Particular solutions in a convex hexagon

The vertices are A(0, 0), B(3, 0), C(5, 1), D(4, 2), E(3, 2) and F(1, 1), anticlockwise. Enclose the lowest eigenvalues of the continuum −∇² with hard walls.

Bounds are rounded outwards (lower ones down, upper ones up), and the relative error ε is rounded up.

In polar coordinates about a corner, with θ = 0 on the next side and continuous across the polygon, write [ν] = J_ν(2.09r) sin νθ. If ν is a multiple of 180°/angle, this vanishes on both adjacent sides. The sum u of the terms below solves −∇²u = 2.09²u exactly, and is fitted to be small on the walls. Every fit starts from an accurate finite-element estimate of the level.

corner | angle | terms | r, θ at (3, 1) | value there
A | 45° | −0.85[4] | 3.162, 18.4° | −0.2054
B | 153.43° | 1.35[1.173] + 0.04[2.346] + 0.03[3.519] − 1.12[4.693] | 1.000, 63.4° | 0.7455
C | 71.57° | −0.58[2.515] | 2.000, 45.0° | −0.2252
D | 135° | 0.45[4/3] + 0.71[8/3] − 0.23[4] | 1.414, 45.0° | 0.4075
E | 153.43° | 1.46[1.173] + 0.62[2.346] − 0.02[3.519] | 1.000, 63.4° | 0.8775
F | 161.57° | 0.34[1.114] + 0.9[2.228] − 0.5[3.342] + 0.47[4.456] | 2.000, 135.0° | −0.6020

side | u at its midpoint, corner by corner | proved bound on its size along the side
AB | 0.0768 − 0.2366 − 0.1865 + 0.3422 = −0.0041 | 0.017
BC | 0.0790 − 0.0848 − 0.0489 + 0.0584 = 0.0037 | 0.020
CD | 0.189 − 0.305 − 0.040 + 0.159 = 0.003 | 0.025
DE | 0.1449 + 0.0976 − 0.1257 − 0.1079 = 0.0089 | 0.020
EF | −0.1823 − 0.0286 + 0.0960 + 0.1180 = 0.0031 | 0.017
FA | 0.2105 − 0.0391 − 0.1241 − 0.0577 = −0.0104 | 0.017

On the disc of radius 0.85 about (3, 1), the angular mean of u is 0.998 J₀(2.09r), whose square integrates to 0.998²π×0.85²(J₀² + J₁²), with J₀ = 0.354 and J₁ = 0.581 at the rim. So ‖u‖ ≥ 1.02. Then ε = (wall maximum)√area/‖u‖ ≤ 0.025√6/1.02 ≤ 0.061, and Moler–Payne puts a level between 2.09²/(1 ± ε), in [4.11, 4.66]. It is λ₁, since finite elements prove λ₂ ≥ 7.33. Longer sums, with the wavenumber refitted, give:

terms | relative error ε | lower | upper | time
24 | 0.0034 | 4.369 | 4.400 | 0.3 s
32 | 0.00034 | 4.3834 | 4.3865 | 0.4 s
40 | 3.4×10⁻⁵ | 4.38482 | 4.38512 | 0.5 s
48 | 5.6×10⁻⁶ | 4.384945 | 4.384995 | 0.6 s

With one corner left out and all 40 terms placed at the others, ε is 0.039 without B (ν = 1.173), 0.029 without E (ν = 1.173), 0.016 without D (ν = 4/3), 0.0075 without F (ν = 1.114), 0.00037 without C (ν = 2.515) and 0.00023 without A (ν = 4).

Higher levels are enclosed in the same way, and numbered by finite-element bounds on their neighbours.

level | the one before ≤ | the next ≥ | ε, 48 terms | enclosure
2 | 4.39 | 10.8 | 2.4×10⁻⁵ | 7.39528 to 7.39564
3 | 7.40 | 14.2 | 2.9×10⁻⁵ | 10.95990 to 10.96054
4 | 11.0 | 15.1 | 3.6×10⁻⁵ | 14.4254 to 14.4265